Temple and Lehmann bounds for a Klapisch-type model potential in the s wave

In the continuum in three dimensions, H = −½∇² + V(r) in atomic units, with V(r) = −(1 + 18e^(−4r) + 2r e^(−2r))/r. Bound the lowest level E with ℓ = 0, using N-term polynomials in r times r e^(−17.5r) or in r² times r e^(−100r²) as reduced radial functions. Errors are relative to the binding energy.

Bounds are rounded outwards (lower ones down, upper ones up), and Temple's parameter ρ is rounded down. Errors and the gap come from the printed numbers; errors marked "under" are worst cases, rounded up.

Temple's bound, E ≥ ⟨H⟩ − σ²/(ρ − ⟨H⟩) with σ² = ⟨H²⟩ − ⟨H⟩², follows from (H − E)(H − ρ) ≥ 0. It needs a ρ above ⟨H⟩ and no higher than the rest of this sector's spectrum. Interval arithmetic shows V ≥ 58.156 − 0.0539055/sinh²(3.3r) − 61.215 coth(3.3r). That Eckart potential, a constant plus ½[s(s − 1)α²/sinh²(αr) − bα coth(αr)] with α = 3.3, s = 0.99 and b = 37.1, adds ½[−b²/(2n + 2s)² − α²(n + s)²] to that constant for n nodes. It therefore has its second level at 58.156 + ½[−(37.1/3.98)² − 6.567²] ≈ −6.9, so take ρ = −7. For reference, node counting gives −120.305825 < E < −120.305824. The tables give the N-term Ritz upper bound, that state's variance and Temple bound, and Lehmann's lower bound. Brackets give errors from the middle of the node count's interval.

For u = r e^(−17.5r), Hu/u = 16.5/r − 153.125 − 2e^(−2r) − 18e^(−4r)/r. ⟨1/r⟩ = 35/2 = 17.5, ⟨e^(−2r)⟩ = 42875/50653 ≈ 0.84644542 and ⟨e^(−4r)/r⟩ = 42875/3042 ≈ 14.094346, so ⟨H⟩ ≈ −119.7661. The square is 272.25/r² − 5053.125/r + 23447.265625 − 66e^(−2r)/r + 612.5e^(−2r) − 594e^(−4r)/r² + 5512.5e^(−4r)/r + 4e^(−4r) + 72e^(−6r)/r + 324e^(−8r)/r², so ⟨H²⟩ ≈ 166753.13 − 88429.69 + 23447.27 − 1033.51 + 518.45 − 326509.62 + 77695.08 + 2.89 + 918.20 + 161529.07 ≈ 14891.27 and σ² ≈ 547.35. Temple subtracts 547.35/112.77 ≈ 4.854.
With u normalized and ru added, the matrices of 1, H and H² are S ≈ [[1, 0.0857143], [0.0857143, 0.00979592]], H ≈ [[−119.766, −9.77243], [−9.77243, −0.601335]] and G ≈ [[14891.3, 1524.09], [1524.09, 327.749]]. From the unrounded entries, Ritz's equation is λ² + 40.539839λ − 9587.9652 ≈ 0. Lehmann's bound, the best Temple bound in the span, is the root below ρ of det(G − ρH − λ(H − ρS)), here λ² − 717.78898λ − 100918.35 ≈ 0.
N | Ritz | its σ² | its Temple bound | Lehmann
1 | −119.76 (0.45%) | 547 | −124.7 (3.7%) | −124.7 (3.7%)
2 | −120.264 (0.035%) | 70.7 | −120.89 (0.49%) | −120.401 (0.079%)
3 | −120.30483 (0.00083%) | 2.77 | −120.330 (0.020%) | −120.3083 (0.0021%)
4 | −120.305783 (0.000034%) | 0.153 | −120.3072 (0.0011%) | −120.305925 (0.000084%)
6 | −120.30582447 (under 5×10⁻⁷%) | 0.000474 | −120.3058287 (3.5×10⁻⁶%) | −120.3058248 (under 7×10⁻⁷%)
At N = 6 (0.1 s), the Ritz state's innermost 1% of probability carries 86% of σ², and its outermost 1% carries 2%.

For u = r e^(−100r²), Hu/u = −1/r + 300 − 20000r² − 2e^(−2r) − 18e^(−4r)/r. ⟨1/r⟩ = 20√2/√π ≈ 15.95769, ⟨r²⟩ = 3/400 = 0.0075, ⟨e^(−2r)⟩ ≈ 0.8544187 and ⟨e^(−4r)/r⟩ ≈ 12.52377, so ⟨H⟩ ≈ −93.0944. The square is 1/r² − 600/r + 90000 + 40000r − 12000000r² + 400000000r⁴ + 4e^(−2r)/r − 1200e^(−2r) + 80000r²e^(−2r) + 36e^(−4r)/r² − 10800e^(−4r)/r + 4e^(−4r) + 720000r e^(−4r) + 72e^(−6r)/r + 324e^(−8r)/r², so ⟨H²⟩ ≈ 400.0 − 9574.6 + 90000.0 + 3191.5 − 90000.0 + 37500.0 + 56.4 − 1025.3 + 486.1 + 12362.1 − 135256.7 + 2.9 + 39806.2 + 803.6 + 96753.4 ≈ 45506 and σ² ≈ 36840. Temple subtracts 36840/86.09 ≈ 427.9.
Adding r²u gives S ≈ [[1, 0.0075], [0.0075, 0.00009375]], H ≈ [[−93.0944, −0.712098], [−0.712098, 0.000307819]] and G ≈ [[45505.8, 156.819], [156.819, 2.92995]]. From the unrounded entries, Ritz's equation is λ² − 60.3116λ − 14286.4 ≈ 0. Lehmann's is λ² − 17.1729λ − 209361 ≈ 0.
N | Ritz | its σ² | its Temple bound | Lehmann
1 | −93 (23%) | 36800 | −521 (333%) | −521 (333%)
2 | −93 (23%) | 36280 | −515 (328%) | −450 (274%)
3 | −108.5 (9.8%) | 34500 | −449 (273%) | −328 (173%)
4 | −109 (9.4%) | 35940 | −462 (284%) | −311 (159%)
6 | −113.5 (5.7%) | 35900 | −451 (275%) | −262 (118%)
8 | −115.5 (4.0%) | 35400 | −442 (267%) | −234 (95%)
At N = 8 (2.3 s), the Ritz state's innermost 1% of probability carries 82% of σ², and its outermost 1% carries 1%.

With ρ = −7, the tables give at best −120.3058248 ≤ E ≤ −120.30582447, a gap of 2.7×10⁻⁷%.